Adsorption–desorption dynamics of a lattice gas with excluded distances

Each site of an infinite chain is empty (0) or holds a particle (1). There may be no pair of particles at distance 3. A configuration's weight has a factor 1/2 for each pair of particles at distance 1 and 2 for each pair of particles at distance 2. A particle leaves at rate 1, and an empty site fills at the rate new weight/old weight. Bound the generator's gap Δ in equilibrium.

All bounds are rounded outwards (lower ones down, upper ones up). The percentage width comes from the printed bounds, as does the factor after “at least”, which is rounded down.

Minus the generator is H = Σhᵢ, where hᵢ flips site i (the dot), and is a projector times the sum g of its two rates:
context | 0 → 1 | 1 → 0 | g
000·000 000·110 011·000 | 1 | 1 | 2
000·010 010·000 | 2 | 1 | 3
000·100 001·000 | 1/2 | 1 | 3/2
001·100 | 1/4 | 1 | 5/4
010·010 | 4 | 1 | 5
Elsewhere its value is forced.
The moves connect all fillings of 4 or more sites, so only constants are invariant.

Path coupling gives Δ ≥ κ if a one-site difference between two copies always heals faster, by κ, than it spreads. It spreads to a neighbour at the difference of that neighbour's two flip rates. The worst contexts, one for each net rate:
context | healing rate | spreading rates at offsets −3,−2,−1,1,2,3 | net
000001·000010 | 3/2 | 2, 1/2, 0, 1, 0, 2 | −4
000000·100010 | 3/2 | 1, 0, 1, 0, 0, 4 | −9/2
000001·100010 | 5/4 | 2, 0, 0, 0, 0, 4 | −19/4
010000·100010 | 3/2 | 2, 0, 1, 0, 0, 4 | −11/2
010001·100010 | 5/4 | 4, 0, 0, 0, 0, 4 | −27/4
So it fails.

On 2 free sites (in parentheses) between fixed ones, the nonzero blocks of H are
000(00,01,10,11)000: [[4,−2,−2,0], [−2,3,0,−1], [−2,0,3,−1], [0,−2,−2,4]]/2, eigenvalues 0, 3/2, 2, 7/2
000(00,10)001 (and 5 more with this spectrum): [[1,−1], [−1,1]], eigenvalues 0, 2
000(00,01)010 (and 5 more with this spectrum): [[2,−2], [−1,1]], eigenvalues 0, 3
000(00,01,10,11)100 (and 1 more with this spectrum): [[10,−2,−8,0], [−4,8,0,−4], [−4,0,5,−1], [0,−4,−4,8]]/4, characteristic polynomial x(8x³ − 62x² + 147x − 104), eigenvalues 0, 1.30, 2.58, 3.87
001(00,10)001 (and 1 more with this spectrum): [[1,−1], [−2,2]]/2, eigenvalues 0, 3/2
001(00,01)010 (and 3 more with this spectrum): [[4,−4], [−1,1]], eigenvalues 0, 5

On 3 free sites, the slowest blocks of H are
000(000,001,010,011,100,101,110,111)000: [[12,−4,−4,0,−4,0,0,0], [−4,14,0,−2,0,−8,0,0], [−4,0,8,−2,0,0,−2,0], [0,−4,−4,12,0,0,0,−4], [−4,0,0,0,14,−8,−2,0], [0,−4,0,0,−4,9,0,−1], [0,0,−4,0,−4,0,12,−4], [0,0,0,−4,0,−4,−4,12]]/4, characteristic polynomial x(2x − 5)(x − 4)(8x⁵ − 134x⁴ + 843x³ − 2471x² + 3344x − 1665), eigenvalues 0, 1.26, 1.93, 5/2, 3.38, …
000(000,010,100,110)001 (and 1 more with this spectrum): [[4,−2,−2,0], [−2,3,0,−1], [−2,0,3,−1], [0,−2,−2,4]]/2, eigenvalues 0, 3/2, 2, 7/2
000(000,100)011 (and 10 more with this spectrum): [[1,−1], [−1,1]], eigenvalues 0, 2
000(000,001,010,011)100 (and 3 more with this spectrum): [[10,−2,−8,0], [−4,8,0,−4], [−4,0,5,−1], [0,−4,−4,8]]/4, characteristic polynomial x(8x³ − 62x² + 147x − 104), eigenvalues 0, 1.30, 2.58, 3.87
001(000,100)010 (and 3 more with this spectrum): [[1,−1], [−2,2]]/2, eigenvalues 0, 3/2

The transfer matrix on 000, 001, 010, 011, 100, 101, 110, 111 is [[2,2,0,0,0,0,0,0], [0,0,2,1,0,0,0,0], [0,0,0,0,2,4,0,0], [0,0,0,0,0,0,2,2], [2,0,0,0,0,0,0,0], [0,0,2,0,0,0,0,0], [0,0,0,0,2,0,0,0], [0,0,0,0,0,0,2,0]]/2. From (x − 1)(2x⁷ − 4x⁵ − 2x³ − 3x² − 4x − 2) = 0 its top eigenvalue is 1.714, with left vector (1, 0.5834, 1.066, 0.1702, 0.7140, 1.244, 0.1572, 0.09930) and right (1, 0.7140, 1.066, 0.3145, 0.5834, 0.6222, 0.3404, 0.1986). Unrounded, these give P(0000) = 0.1507, P(0001) = 0.1076, P(0010) = 0.0938, P(0011) = 0.0138, P(0100) = 0.0938, P(0101) = 0.2000, P(0110) = 0.0087, P(0111) = 0.0051, P(1000) = 0.1076, P(1010) = 0.2000, P(1100) = 0.0138, P(1110) = 0.0051.

Upper bounds. A test function Σₓe^(ikx)uₓ gives Δ ≤ f/S, its Dirichlet form over its variance, per site. Below, [w] is 1 where the string w occurs and 0 elsewhere. For u = [0] at k = π, f sums probability × rate × |change|² over one direction of each move that contributes: (1→0) 0.327 × 1 × 1. S is the Fourier sum of the covariances at all distances, and both come from unrounded values. The best few distinct bounds from each length of string, with k the best multiple of π/2 or π/3 for each u:
u | mean | covariance at distance 0, 1, … | k | S | f | Δ ≤
[0] | 0.673 | 0.220, −0.0877, 0.0985 | π | 2.11 | 0.327 | 0.155
[01] | 0.308 | 0.213, −0.0946, 0.105 | π | 2.1206 | 0.35417 | 0.168
[11] | 0.0189 | 0.0186, 0.00474, −0.000358 | π/3 | 0.02684 | 0.04293 | 1.60
[010] | 0.294 | 0.207, −0.0863, 0.114 | π | 2.09 | 0.332 | 0.159
[101] | 0.200 | 0.160, −0.0400, 0.0962 | π | 1.304 | 0.6774 | 0.520
[0101] | 0.200 | 0.160, −0.0400, 0.0962, −0.0400 | π | 1.304 | 0.6774 | 0.520
Optimizing u on 4, 5, 6, 7, 9 sites (4, 6, 9, 18, 50 parameters, 0.09 s) gives Δ ≤ 0.106, 0.0975, 0.0974, 0.0916, 0.0911 at k = π.

Lower bounds. Let εₘ be the least nonzero level of m consecutive terms with the worst fixed boundary. Terms more than 3 apart commute, so their products are ≥ 0, and ‖h‖ ≤ 5. Squaring the block and adding its translates, as Knabe did, then gives Δ ≥ (mεₘ − 3² × 5)/(m − 3), which no length below makes positive. More flexibly, a semidefinite program makes Σᵢⱼhᵢhⱼ/(m − |i − j|) − γΣhᵢ/m + Y⊗1 − 1⊗Y ≥ 0 on the block, where Y acts on the excited states of m − 1 terms, within each class of strings that they connect. Over all translates Y cancels and only distant products are missing, so H² ≥ γH and Δ ≥ γ.
m | largest matrix | εₘ ≥ | that boundary | unknowns in Y | γ | seconds
4 | 12 | 0.7459 | 000…000 | 109 | fails (≈ −0.70) | 0.1
5 | 18 | 0.5850 | 000…000 | 341 | fails (≈ −0.59) | 0.2
6 | 27 | 0.4414 | 000…000 | 974 | fails (≈ −0.49) | 0.7
7 | 45 | 0.3836 | 000…000 | 2660 | fails (≈ −0.037) | 4
8 | 75 | 0.3246 | 000…000 | 7198 | 0.0142 | 75
9 | 125 | 0.2990 | 000…000 | – | not run | 0.1

What mattered at m = 8. Each version of that inequality is limited by a worst block state (uncertified), whose products at distance 0, 1, … add up to about the best γ, in units of its energy. With Y = 0 it has 11, ≈0, 22, 17, 17, 22, ≈0, 11% of its energy on successive terms, whereas Y forces equal shares.
version | % of its energy in the leading contexts | products by distance | γ
Y = 0 | 000·010: 27, 010·000: 27, 000·000: 23, 000·100: 7, the rest: 16 | 2.636, −0.206, −0.477, −2.468, 0.010, 0.0003, ≈0, ≈0 | none
no products beyond distance 3 | 000·000: 27, 000·010: 14, 010·000: 14, 000·100: 12, the rest: 33 | 2.228, −0.303, −0.338, −1.995 | none
full | 000·000: 29, 000·010: 18, 010·000: 18, 000·100: 10, the rest: 25 | 2.3241, −0.3275, −0.4102, −1.6386, 0.0298, 0.0038, 0.0314, 0.0013 | 0.0142

So 0.0142 ≤ Δ ≤ 0.0911, a width of 84% of the upper bound. The level ε₉ exceeds Δ by a factor of at least 3.2.